Rydberg blockade on a king's graph with vacancies (14 atoms), at detuning Δ = 1

14 atoms sit on a square grid of spacing 1 (dots are empty):
  .  1  2  3  .
  4  5  .  .  6
  .  7  8  9 10
 11  . 12 13 14
A radius of 1.6 blockades 26 pairs. No such pair may be doubly excited. In units of half the Rabi frequency, H = −Σ σˣᵢ − Δk on the allowed configurations, where k counts excited atoms and Δ = 1. Bound the lowest energy E₀.

Bounds, including those on Hψ/ψ, ⟨k⟩ and the cliques' levels, are rounded outwards (lower ones down, upper ones up). Widths come from the printed bounds.

Keeping the blockade only inside the cliques {1,2,5}, {3,6}, {4}, {7,8,12}, {9,10,13,14}, {11} enlarges the space, which can only lower the energy. Each clique is then a superatom whose drive grows as √size, with lowest level −(1 + √(1 + 4×4))/2 > −2.562, −(1 + √(1 + 4×3))/2 > −2.303, −(1 + √(1 + 4×2))/2 = −2 and −(1 + √(1 + 4×1))/2 > −1.619, so E₀ ≥ −2.562 − 2×2.303 − 2 − 2×1.619 = −12.406.

Off-diagonal elements are ≤ 0, so E₀ ≥ min Hψ/ψ for any ψ > 0 (Barta). The N(k) configurations with k excitations leave at most F(k) atoms free to be excited. Take ψ = 0.89ᵏ. Then Hψ/ψ (last column) is lowest for an excited set that leaves the most free:
k | N | such a set | its free atoms | F | −k/0.89 − k − 0.89F ≥
0 | 1 | {} | {1…14} | 14 | −12.46
1 | 14 | {11} | {1…6,8,9,10,12,13,14} | 12 | −12.81
2 | 65 | {3,11} | {1,4,5,8,9,10,12,13,14} | 9 | −12.26
3 | 121 | {2,4,11} | {6,8,9,10,12,13,14} | 7 | −12.61
4 | 92 | {2,4,6,11} | {8,12,13,14} | 4 | −12.06
5 | 27 | {2,4,6,11,14} | {8,12} | 2 | −12.4
6 | 2 | {2,4,6,8,11,14} | {} | 0 | −12.75
So this ψ gives E₀ ≥ −12.81. From above, ψ = 1ᵏ weights the rows by N×1ᵏ ≈ 1, 14, 65, 121, 92, 27, 2. The unrounded weights give ⟨k⟩ ≥ 3.1739, so E₀ ≤ −(1 + 2/1)⟨k⟩ ≤ −9.52.

Now let ψ be any function of k. Barta gives E₀ ≥ −12.35 if every ratio r(k) = ψ(k+1)/ψ(k) has F(k)r(k) ≤ 12.35 − k − k/r(k−1). Rounding each down:
  r(0) = 12.35/14 → 0.8821
  r(1) = (12.35 − 1 − 1/0.8821)/12 → 0.8513
  r(2) = (12.35 − 2 − 2/0.8513)/9 → 0.8889
  r(3) = (12.35 − 3 − 3/0.8889)/7 → 0.8535
  r(4) = (12.35 − 4 − 4/0.8535)/4 → 0.9158
  r(5) = (12.35 − 5 − 5/0.9158)/2 → 0.9451
and finally 12.35 − 6 − 6/0.9451 ≈ 0.0015 ≥ 0. This is a tridiagonal eigenproblem with squared off-diagonals (k+1)F(k) = 14, 24, 27, 28, 20, 12. Rayleigh's upper bound replaces F(k) by its mean (k+1)N(k+1)/N(k), giving 14, 2²×65/14 ≈ 18.6, 3²×121/65 ≈ 16.8, 4²×92/121 ≈ 12.2, 5²×27/92 ≈ 7.34, 6²×2/27 ≈ 2.67.

Or each excited atom brings its own factor:
atoms | neighbours | factor | true occupation ≈
11 | 11: {7} | 1.28 | 0.71
3 | 3: {2,6} | 0.82 | 0.07
1 | 1: {2,4,5} | 0.58 | 0.05
2 | 2: {1,3,5} | 1.12 | 0.54
4 | 4: {1,5,7} | 1.12 | 0.60
6 | 6: {3,9,10} | 1.12 | 0.56
14 | 14: {9,10,13} | 1.12 | 0.60
10 | 10: {6,9,13,14} | 0.62 | 0.04
12 | 12: {7,8,9,13} | 0.9 | 0.33
5 | 5: {1,2,4,7,8} | 0.58 | 0.02
7 | 7: {4,5,8,11,12} | 0.54 | 0.004
8 | 8: {5,7,9,12,13} | 0.9 | 0.28
13 | 13: {8,9,10,12,14} | 0.38 | 0.02
9 | 9: {6,8,10,12,13,14} | 0.38 | 0.004
Of the 322 configurations, none is worse than the first of these three:
  {2,4,6,11,12,14} excited, none free: −6 − 4/1.12 − 1/1.28 − 1/0.9 ≥ −11.464
  {2,4,6,8,11,14} excited, none free: −6 − 4/1.12 − 1/0.9 − 1/1.28 ≥ −11.464
  none excited, all free: −2×0.58 − 4×1.12 − 0.82 − 0.54 − 2×0.9 − 2×0.38 − 0.62 − 1.28 ≥ −11.460
So E₀ ≥ −11.464, against −12.81 with one factor.

Barta's and Rayleigh's bounds, each optimized separately, with parameters counted after symmetry and widths relative to the 4.345 that driving provably gains below −6:
  ψ(k), from the two tridiagonal eigenvalues (6 parameters): [−12.3496, −9.6119], 63%
  a factor per excited atom (14 parameters): [−11.4570, −10.3145], 26%
  × a function of k (19 parameters): [−11.0299, −10.3211], 16%
  × a factor per free atom (31 parameters, 0.2 s): [−10.4646, −10.3417], 2.8%
  × pair factors at distance 2 in the blockade graph (51 parameters, 0.2 s): [−10.4365, −10.3422], 2.2%
  eigenvector (all 322 configurations): [−10.3451, −10.3450]

Elsewhere ψ(k) gives [−3.12, −2.84] at Δ = −4, [−9.02, −7.03] at Δ = 0, [−16.57, −13.68] at Δ = 2 and [−120.60, −120.13] at Δ = 20. For large Δ the ends approach −6Δ − 12/Δ and −6Δ − 2.67/Δ.